Ternary alloy on the hyperoctagon lattice: how to share the energy among clusters

The infinite hyperoctagon lattice has sites (1,0,−1), (0,0,0), (−1,1,0), (0,−1,1), repeated with periods (2,2,2), (2,−2,2) and (−2,2,2), with metric R² = x² + y² + z². Each site holds an atom X, Y or Z. An X or Y has the energy −μ, and a pair of them has V, labelled by its symmetry class and species. Z has no energy.

class | R² | example | pairs per site
1 | 2 | (0,0,0) to (−1,1,0) | 3/2

Bound the ground-state energy per site, E₀, for (V₁_XX, V₁_YY, V₁_XY, μ_X, μ_Y) = (4, 3, 1, 5, 4), (3, 3, 2, 3, 3) and (6, 3, 1, 3, 3).

With θ and P the fractions of sites and of ordered pairs that hold those species, the energy per site is E = (3/2)V₁_XX P₁_XX + (3/2)V₁_YY P₁_YY + 3V₁_XY P₁_XY − μ_X θ_X − μ_Y θ_Y. If a cluster's energy ε averages to E over its symmetry images, then E₀ ≥ min ε. Equal shares divide each coefficient by the number of such terms in the cluster. Optimized shares, from a linear program, move weight between terms that are congruent under the lattice's symmetries. Consistent marginals also allow differences of congruent products that are not in H, which average to zero too. Every bound is checked exactly on all states. The clusters need not be nested, and a site's letter also stands for its value.

sites | cluster | terms in θ_X, θ_Y, P₁_XX, P₁_YY, P₁_XY | states up to symmetry
2 | a (0,0,0), b (−1,1,0) | 2, 2, 1, 1, 2 | 6
4 | a (1,0,−1), b (0,0,0), c (−1,1,0), d (0,−1,1) | 4, 4, 3, 3, 6 | 30
5 | a (1,0,−1), b (2,1,−1), c (0,0,0), d (−1,1,0), e (3,1,0) | 5, 5, 4, 4, 8 | 135

The 2-site cluster can be checked by hand. The table below lists its states up to symmetry, with their sums of the terms in θ_X, θ_Y, P₁_XX, P₁_YY, P₁_XY, and their energies.
For (4, 3, 1, 5, 4), equal shares for (θ_X, θ_Y, P₁_XX, P₁_YY, P₁_XY) are (−5/2, −2, 6, 9/2, 3/2), which gives ε₁ ≥ −3.
For (3, 3, 2, 3, 3), equal shares are (−3/2, −3/2, 9/2, 9/2, 3), which gives ε₂ ≥ −3/2.
For (6, 3, 1, 3, 3), equal shares are (−3/2, −3/2, 9, 9/2, 3/2), which gives ε₃ ≥ −3/2.

ab | sums of its terms | 2ε₁ | 2ε₂ | 2ε₃
ZZ | 0, 0, 0, 0, 0 | 0 | 0 | 0
ZX | 1, 0, 0, 0, 0 | −5 | −3 | −3
ZY | 0, 1, 0, 0, 0 | −4 | −3 | −3
XX | 2, 0, 1, 0, 0 | 2 | 3 | 12
XY | 1, 1, 0, 0, 1 | −6 | 0 | −3
YY | 0, 2, 0, 1, 0 | 1 | 3 | 3

For (4, 3, 1, 5, 4), take species Y where 2x + y ≡ 0, 1 mod 4; otherwise species X (8-site cell). Its moments (θ_X, θ_Y, P₁_XX, P₁_YY, P₁_XY) are (1/2, 1/2, 0, 0, 1/2), so E₀ ≤ −3. The table gives a lowest state of each cluster under equal shares, and its lower bounds. Gaps, in brackets, are relative to the ordering energy (a uniformly random configuration’s energy minus this one’s), −3/2 + 3 = 3/2. Consistent marginals gain nothing over optimized shares on these clusters. An entry “same” repeats the bound to its left.

sites | lowest state | equal | optimized
2 | XY | −3 | same
4 | XZXX | −15/4 (50%) | −3
5 | XYYXX | −31/10 (6.7%) | −3

So E₀ = −3. On 4 sites equal shares pick XZXX, which, averaged over the cluster's symmetries, gives ⟨bˣ⟩ = 0 but ⟨aˣ⟩ = 1 (aˣ is 1 if a holds X, and otherwise 0), although these are congruent.

For (3, 3, 2, 3, 3), take species Y where 2x + y ≡ 0, 1 mod 4; otherwise species Z (8-site cell). Its moments are (0, 1/2, 0, 0, 0), so E₀ ≤ −3/2. Gaps, in brackets, are relative to the ordering energy, −1/3 + 3/2 = 7/6. Consistent marginals gain nothing over optimized shares on these clusters.

sites | lowest state | equal | optimized
2 | ZX | −3/2 | same
4 | XZXX | −9/4 (64%) | −3/2
5 | XZZXX | −9/5 (26%) | −3/2

So E₀ = −3/2.

For (6, 3, 1, 3, 3), take the structure found for (4, 3, 1, 5, 4). Its moments are (1/2, 1/2, 0, 0, 1/2), so E₀ ≤ −3/2. Gaps, in brackets, are relative to the ordering energy, −1/6 + 3/2 = 4/3. Consistent marginals gain nothing over optimized shares on these clusters.

sites | lowest state | equal | optimized
2 | ZX | −3/2 | same
4 | XZXX | −9/4 (56%) | −3/2
5 | XZZXX | −9/5 (23%) | −3/2

So E₀ = −3/2.

The linear programs for the two largest clusters took 0.05 s on 4 sites and 0.06 s on 5 sites.